Four particles on a line with contact forces, of masses 1, 1, 1 and ∞

In the 1D continuum (ħ = 1), four particles with masses 1, 1, 1 and ∞ have
H = p₁²/2 + p₂²/2 + p₃²/2 + δ(x₁₂) − 6δ(x₁₃) − δ(x₁₄) − 6δ(x₂₃) − δ(x₂₄) − δ(x₃₄).
E is the bottom of the spectrum, with particle 4 fixed, with no exchange symmetry imposed. Here xᵢⱼ = xᵢ − xⱼ.

Final and intermediate bounds are rounded outwards (lower ones down, upper ones up). Percentage gaps come from the printed bounds.

1. Pairs. If the momentum k is conjugate to a separation x, the lowest level of ak² − gδ(x) is −g²/(4a). A sum of such terms is at least the sum of their minima, and repulsions can be dropped. If each particle splits its kinetic energy equally among its attractive pairs, they get a = 5/12, 1/4, 5/12, 1/4, 1/6, and E ≥ −(2·36/(5/12) + 2/(1/4) + 1/(1/6))/4 = −46.7.

2. Local energy. The kinks of ψ = exp(−(1/2)(−|x₁₂| + 6|x₁₃| + 2|x₁₄| + 6|x₂₃| + 2|x₂₄| + 2|x₃₄|)) cancel every δ. With the particles in a given order, ψ decays along each gap at a rate that sums the coefficients across it. Let Q = Σ (change of rate at a particle)²/(its mass). With rates in units of 1/2, Hψ/ψ = −(1/8)Q. Up to symmetry the orders are
1234: rates 7, 16, 6; Q = 7² + 9² + 10² = 230
1243: rates 7, 16, 14; Q = 7² + 9² + 14² = 326
1324: rates 7, 9, 6; Q = 7² + 2² + 3² = 62
1342: rates 7, 9, 7; Q = 7² + 2² + 7² = 102
1423: rates 7, 9, 14; Q = 7² + 5² + 14² = 270
3124: rates 14, 9, 6; Q = 14² + 5² + 3² = 230
By Barta's inequality the worst order, 1243, gives E ≥ −(1/8)·326 = −40.75.

3. The same ψ as a trial state. An order's weight is its relative multiplicity (1 unless marked) over the product of its rates:
Σ weights = 1/672 + 1/1568 + 1/378 + 1/441 + 1/882 + 1/756 = 67/7056 ≤ 0.0094955,
Σ weights·Q = 230/672 + 326/1568 + 62/378 + 102/441 + 270/882 + 230/756 = 5489/3528 ≥ 1.5558,
so E ≤ −(1/8)·1.5558/0.0094955 ≤ −20.48.

Result: −40.75 ≤ E ≤ −20.48. Relative to the trial state's total binding, 20.48, the gaps are 128% (equal shares) and 99.0% (local energy). Orders equivalent to 1243 hold 6.7% of ψ², and those equivalent to 1324, with the largest weight, hold 27.9%.

The same argument bounds each pair of fragments. Their largest Q (0 for one without attraction) add up to one of these values, each shown for one split:
234 and 1: 8² + 8² = 128
124 and 3: 1² + 3² = 10
123 and 4: 5² + 7² + 12² = 218
34 and 12: 2² = 4
24 and 13: 2² + 6² + 6² = 76
So the break-up threshold is at least −(1/8)·218 = −27.25, which is too low for −20.48 to prove binding.

Second case. Four particles with masses 1, 1, 1 and ∞ have
H = p₁²/2 + p₂²/2 + p₃²/2 − 3δ(x₁₂) − 2δ(x₁₃) − δ(x₁₄) − 2δ(x₂₃) − δ(x₂₄) − δ(x₃₄).

1. Pairs. If each particle splits its kinetic energy equally among its pairs, they get a = 1/3, 1/3, 1/6, 1/3, 1/6, 1/6, and E ≥ −(9/(1/3) + 2·4/(1/3) + 3/(1/6))/4 = −17.25.

2. Local energy. The kinks of ψ = exp(−(1/2)(3|x₁₂| + 2|x₁₃| + 2|x₁₄| + 2|x₂₃| + 2|x₂₄| + 2|x₃₄|)) cancel every δ. With rates in units of 1/2, Hψ/ψ = −(1/8)Q. Up to symmetry the orders are
1234: rates 7, 8, 6; Q = 7² + 1² + 2² = 54
1243: rates 7, 8, 6; Q = 7² + 1² + 6² = 86
1324: rates 7, 9, 6; Q = 7² + 2² + 3² = 62
1342: rates 7, 9, 7; Q = 7² + 2² + 7² = 102
1423: rates 7, 9, 6; Q = 7² + 3² + 6² = 94
3124: rates 6, 9, 6; Q = 6² + 3² + 3² = 54
By Barta's inequality the worst order, 1342, gives E ≥ −(1/8)·102 = −12.75.

3. The same ψ as a trial state.
Σ weights = 1/336 + 1/336 + 1/378 + 1/441 + 1/378 + 1/324 = 527/31752 ≤ 0.016598,
Σ weights·Q = 54/336 + 86/336 + 62/378 + 102/441 + 94/378 + 54/324 = 2165/1764 ≥ 1.2273,
so E ≤ −(1/8)·1.2273/0.016598 ≤ −9.24.

Result: −12.75 ≤ E ≤ −9.24. Relative to the trial state's total binding, 9.24, the gaps are 86.7% (equal shares) and 38.0% (local energy). Orders equivalent to 1342 hold 13.7% of ψ², and those equivalent to 3124, with the largest weight, hold 18.6%.

The same argument bounds each pair of fragments. Their largest Q add up to one of these values, each shown for one split:
234 and 1: 4² + 4² = 32
124 and 3: 5² + 5² = 50
34 and 12: 2² + 3² + 3² = 22
24 and 13: 2² + 2² + 2² = 12
So the break-up threshold is at least −(1/8)·50 = −6.25, and the cluster is bound by at least 2.99.

Third case. Four particles with masses 1, 1, 1 and ∞ have
H = p₁²/2 + p₂²/2 + p₃²/2 + δ(x₁₂) − 3δ(x₁₃) − 6δ(x₁₄) − 6δ(x₂₃) − 2δ(x₂₄) − 2δ(x₃₄).

1. Pairs. If each particle splits its kinetic energy equally among its attractive pairs, they get a = 5/12, 1/4, 5/12, 1/4, 1/6, and E ≥ −(9/(5/12) + 36/(1/4) + 36/(5/12) + 4/(1/4) + 4/(1/6))/4 = −73.

2. Local energy. The kinks of ψ = exp(−(1/2)(−|x₁₂| + 3|x₁₃| + 12|x₁₄| + 6|x₂₃| + 4|x₂₄| + 4|x₃₄|)) cancel every δ. With rates in units of 1/2, Hψ/ψ = −(1/8)Q. Up to symmetry the orders are
1234: rates 14, 25, 20; Q = 14² + 11² + 5² = 342
1243: rates 14, 25, 13; Q = 14² + 11² + 13² = 486
1324: rates 14, 21, 20; Q = 14² + 7² + 1² = 246
1342: rates 14, 21, 9; Q = 14² + 7² + 9² = 326
1423: rates 14, 10, 13; Q = 14² + 3² + 13² = 374
1432: rates 14, 10, 9; Q = 14² + 1² + 9² = 278
2134: rates 9, 25, 20; Q = 9² + 16² + 5² = 362
2143: rates 9, 25, 13; Q = 9² + 16² + 13² = 506
2314: rates 9, 10, 20; Q = 9² + 1² + 10² = 182
2413: rates 9, 21, 13; Q = 9² + 8² + 13² = 314
3124: rates 13, 21, 20; Q = 13² + 8² + 1² = 234
3214: rates 13, 10, 20; Q = 13² + 3² + 10² = 278
By Barta's inequality the worst order, 2143, gives E ≥ −(1/8)·506 = −63.25.

3. The same ψ as a trial state.
Σ weights = 1/7000 + 1/4550 + 1/5880 + 1/2646 + 1/1820 + 1/1260 + 1/4500 + 1/2925 + 1/1800 + 1/2457 + 1/5460 + 1/2600 ≤ 0.0043482,
Σ weights·Q = 342/7000 + 486/4550 + 246/5880 + 326/2646 + 374/1820 + 278/1260 + 362/4500 + 506/2925 + 182/1800 + 314/2457 + 234/5460 + 278/2600 ≥ 1.3789,
so E ≤ −(1/8)·1.3789/0.0043482 ≤ −39.63.

Result: −63.25 ≤ E ≤ −39.63. Relative to the trial state's total binding, 39.63, the gaps are 84.2% (equal shares) and 59.6% (local energy). Orders equivalent to 2143 hold 7.9% of ψ², and those equivalent to 1432, with the largest weight, hold 18.3%.

The same argument bounds each pair of fragments. Their largest Q (0 for one without attraction) add up to one of these values, each shown for one split:
234 and 1: 10² + 10² = 200
134 and 2: 15² + 7² = 274
124 and 3: 3² + 13² = 178
123 and 4: 2² + 7² + 9² = 134
34 and 12: 4² = 16
24 and 13: 4² + 3² + 3² = 34
23 and 14: 6² + 6² + 12² = 216
So the break-up threshold is at least −(1/8)·274 = −34.25, and the cluster is bound by at least 5.38.